Quenched free energy of a disordered helix–coil chain

In this Zimm–Bragg model each unit of an infinite polymer is coil or helix. A step adds a unit, with weight u if coil or v if helix, times x unless it is the first unit of a helix. Steps are independently of type A with (x, v) = (3, 4) or B with (x, v) = (2, 1), with probabilities 4/5 and 1/5, and u = 1 throughout. Bound γ = lim ⟨ln Z⟩/N = −βf per step.

Bounds are rounded outwards (lower ones down, upper ones up), as are the least and greatest ratios below. Gaps come from the printed numbers.

The state is the last unit, coil or helix. From the old state (row) to the new (column), the transfer matrices are A = [3 4; 3 12] and B = [2 1; 2 2].

By Jensen, averaging Z itself bounds γ from above: (4/5)A + (1/5)B = [14 17; 14 50]/5 has the characteristic polynomial 25λ² − 320λ + 462 and top eigenvalue (32 + √562)/5 ≈ 11.1413, so γ ≤ 2.4107. Multiplying each type's matrix by some c > 0 only adds ⟨ln c⟩ to γ, but can improve this annealed bound (Morita). Annealing shifts the types' frequencies to 0.946 and 0.054, and c = (1, 4) counters that. It gives [20 20; 20 56]/5, with eigenvalue (38 + 2√181)/5 ≈ 12.9814, and subtracting (1/5) ln 4 leaves γ ≤ 2.2863. Such weights on runs of 2, 3 and 4 steps give 2.2858889, 2.2858847 and 2.2858846. From below, ln Z is convex in the entries' logarithms, so each entry may be replaced by its geometric mean: [2.76632 3.03143; 2.76632 8.38593] has eigenvalue 9.6111, and γ ≥ 2.2629.

End the product of matrices with the column e = (1, 2), which doesn't change γ. A step M after the k steps W multiplies Z by a weighted mean of the ratios of WMe's components to We's, whatever came earlier. So the mean logarithms of the least and greatest ratio bound γ.
k = 0: Ae = (11, 27): 11 to 27/2; Be = (4, 6): 3 to 4. So (4/5) ln 11 + (1/5) ln 3 ≤ γ ≤ (4/5) ln(27/2) + (1/5) ln 4, or 2.138 ≤ γ ≤ 2.360.
k = 1: AAe = (141, 357): 141/11 to 119/9; ABe = (36, 84): 28/9 to 36/11; BAe = (49, 76): 49/4 to 38/3; BBe = (14, 20): 10/3 to 7/2. So (16/25) ln(141/11) + (4/25) ln(28/9) + (4/25) ln(49/4) + (1/25) ln(10/3) ≤ γ ≤ (16/25) ln(119/9) + (4/25) ln(36/11) + (4/25) ln(38/3) + (1/25) ln(7/2), or 2.263 ≤ γ ≤ 2.299.
k = 2: AAAe = (1851, 4707): 617/47 to 13.185; AABe = (444, 1116): 372/119 to 148/47; ABAe = (451, 1059): 451/36 to 353/28; ABBe = (122, 282): 47/14 to 61/18; BAAe = (639, 996): 639/49 to 249/19; BABe = (156, 240): 60/19 to 156/49; BBAe = (174, 250): 87/7 to 25/2; BBBe = (48, 68): 17/5 to 24/7. The unrounded ratios give 2.2824 ≤ γ ≤ 2.2879.
k = 3: AAAAe = (24381, 62037): 13.171 to 13.180; AAABe = (5796, 14724): 3.128 to 3.132; AABAe = (5589, 14061): 12.587 to 12.600; AABBe = (1494, 3750): 625/186 to 249/74; ABAAe = (5901, 13869): 13.084 to 13.097; ABABe = (1428, 3348): 3.161 to 3.167; ABBAe = (1522, 3522): 761/61 to 587/47; ABBBe = (416, 960): 160/47 to 208/61; BAAAe = (8409, 13116): 13.159 to 1093/83; BAABe = (2004, 3120): 260/83 to 668/213; BABAe = (1961, 3020): 12.570 to 151/12; BABBe = (526, 808): 101/30 to 263/78; BBAAe = (2274, 3270): 379/29 to 327/25; BBABe = (552, 792): 396/125 to 92/29; BBBAe = (598, 848): 299/24 to 212/17; BBBBe = (164, 232): 58/17 to 41/12. The unrounded ratios give 2.28535 ≤ γ ≤ 2.28619.

Gaps are relative to the plain annealed bound's excess over the last row's midpoint, 0.125.
k | sequences | γ ≥ | γ ≤ | gap | time
3 | 16 | 2.28535 | 2.28619 | 0.67% | <0.01 s
4 | 32 | 2.28580 | 2.28594 | 0.11% | <0.01 s
5 | 64 | 2.285872 | 2.285892 | 0.016% | <0.01 s
6 | 128 | 2.2858826 | 2.2858856 | 0.0024% | <0.01 s
7 | 256 | 2.28588423 | 2.28588469 | 0.00037% | <0.01 s

The periodic chain AABAA = [9747 31716; 24507 79812] grows at 2.2805 per step, below γ. Long pure stretches, with eigenvalues (15 + √129)/2 and 2 + √2, give 2.3085, above γ.